Counting the levels of ArH¹⁸⁺ under −8 at R = 1.5

An electron in ℝ³ has H = −½Δ − 18/r_A − 1/r_B in atomic units, with A and B fixed 1.5 apart. How many states, not counting spin, lie below E = −8?

Intervals for energies are rounded outwards (lower ends down, upper ends up). The percentage comes from the printed numbers.

The united atom, of charge 19, has n < 19/4 there, or 1 + 4 + 9 + 16 = 30 states. The classical phase space holds 34.2. None of this is a proof.

With ξ = (r_A+r_B)/1.5, η = (r_B−r_A)/1.5 and axial angular momentum ±m, 2r_Ar_B(H + 8) splits into
X = −∂(ξ²−1)∂ + m²/(ξ²−1) + 9(ξ²−1) − 28.5ξ and Y = −∂(1−η²)∂ + m²/(1−η²) + 9(1−η²) − 25.5η.
Its positive prefactor keeps the number of negative directions, so each pair of eigenvalues with αᵢ + βⱼ < 0 is one level under −8, whose united-atom name has l = j+m and n = i+l+1. On Laguerre and Legendre series X and Y are diagonal plus squares. Dropping all squares gives αᵢ ≥ 6(2i+m+1) − m²/4 − 46.3125 and βⱼ ≥ l(l+1) − 25.5. Keeping the squares among the first N and L coefficients raises these floors, and setting the other coefficients to zero gives ceilings. That brackets the number of levels at each m:
N | L | m=0 | m=1 | m=2 | m=3 | m≥4 | states | time
0 | 0 | 0–32 | 0–25 | 0–17 | 0–10 | 0–9 | 0–154 | 1 ms
2 | 3 | 5–27 | 3–18 | 3–10 | 1–4 | 0–1 | 19–93 | 10 ms
3 | 5 | 9–17 | 6–8 | 3–4 | 1 | 0 | 29–43 | 10 ms
4 | 7 | 10–12 | 6 | 3 | 1 | 0 | 30–32 | 20 ms
5 | 9 | 10 | 6 | 3 | 1 | 0 | 30 | 20 ms

Here are the eigenvalues, each certified to a unit in its last place, and the last β with which each α has a negative sum. All of them grow with m, so the first empty m ends the list.
m = 0: α = −28.3, −20.4, −8.4, 6.6, 24.2, …; β = −16.9, −0.7, 12.7, 22.4, 28.7, …. −28.3 pairs up to 22.4 (1sσ to 4fσ); −20.4 pairs up to 12.7 (2sσ to 4dσ); −8.4 pairs up to −0.7 (3sσ, 4pσ); 6.6 pairs up to −16.9 (4sσ).
m = 1: α = −26.2, −15.5, −1.8, 14.6, …; β = −8.0, 7.0, 19.0, 28.0, …. −26.2 pairs up to 19.0 (2pπ to 4fπ); −15.5 pairs up to 7.0 (3pπ, 4dπ); −1.8 pairs up to −8.0 (4pπ).
m = 2: α = −23.4, −10.6, 4.7, …; β = 1.3, 15.2, 26.5, …. −23.4 pairs up to 15.2 (3dδ, 4fδ); −10.6 pairs up to 1.3 (4dδ).
m = 3: α = −20.3, −5.8, …; β = 11.2, 24.4, …. −20.3 pairs up to 11.2 (4fφ).
m = 4: α = −16.9, …; β = 21.9, …. No sum is negative.
That makes exactly 10 + 2×(6 + 3 + 1) = 30 states.

The last level in is 4sσ, in [−10.53, −10.52], and the first out is 5gσ, in [−7.79, −7.78]. Phase space was 14% too high.

At R = 0.75, X's last terms become 2.25(ξ²−1) − 14.25ξ, and Y's 2.25(1−η²) − 12.75η.
m = 0: α = −20.5, −14.1, −8.0, 0.8, 11.7, …; β = −7.5, 2.3, 9.6, 15.0, 22.2, …. −20.5 pairs up to 15.0 (1sσ to 4fσ); −14.1 pairs up to 9.6 (2sσ to 4dσ); −8.0 pairs up to 2.3 (3sσ, 4pσ); 0.8 pairs up to −7.5 (4sσ).
m = 1: α = −20.2, −12.6, −4.5, 5.5, …; β = −1.9, 7.0, 14.3, 22.1, …. −20.2 pairs up to 14.3 (2pπ to 4fπ); −12.6 pairs up to 7.0 (3pπ, 4dπ); −4.5 pairs up to −1.9 (4pπ).
m = 2: α = −19.5, −10.8, −1.2, …; β = 4.4, 13.2, 21.7, …. −19.5 pairs up to 13.2 (3dδ, 4fδ); −10.8 pairs up to 4.4 (4dδ).
m = 3: α = −18.6, −8.7, …; β = 11.8, 21.2, …. −18.6 pairs up to 11.8 (4fφ).
m = 4: α = −17.5, …; β = 20.5, …. No sum is negative.
That makes exactly 10 + 2×(6 + 3 + 1) = 30 states.

At R = 3, X's last terms become 36(ξ²−1) − 57ξ, and Y's 36(1−η²) − 51η.
m = 0: α = −49.5, −30.8, −7.5, 19.5, 49.5, …; β = −36.1, −7.7, 17.4, 38.4, 52.7, …. −49.5 pairs up to 38.4 (1sσ to 4fσ); −30.8 pairs up to 17.4 (2sσ to 4dσ); −7.5 pairs up to −7.7 (3sσ, 4pσ); 19.5 pairs up to −36.1 (4sσ).
m = 1: α = −41.5, −20.2, 5.1, 33.7, …; β = −21.0, 5.8, 29.0, 47.5, …. −41.5 pairs up to 29.0 (2pπ to 4fπ); −20.2 pairs up to 5.8 (3pπ, 4dπ); 5.1 pairs up to −21.0 (4pπ).
m = 2: α = −33.1, −9.5, 17.6, …; β = −5.7, 19.5, 40.8, …. −33.1 pairs up to 19.5 (3dδ, 4fδ); −9.5 pairs up to −5.7 (4dδ).
m = 3: α = −24.4, 1.2, …; β = 9.9, 33.5, …. −24.4 pairs up to 9.9 (4fφ).
m = 4: α = −15.6, …; β = 25.8, …. No sum is negative.
That makes exactly 10 + 2×(6 + 3 + 1) = 30 states.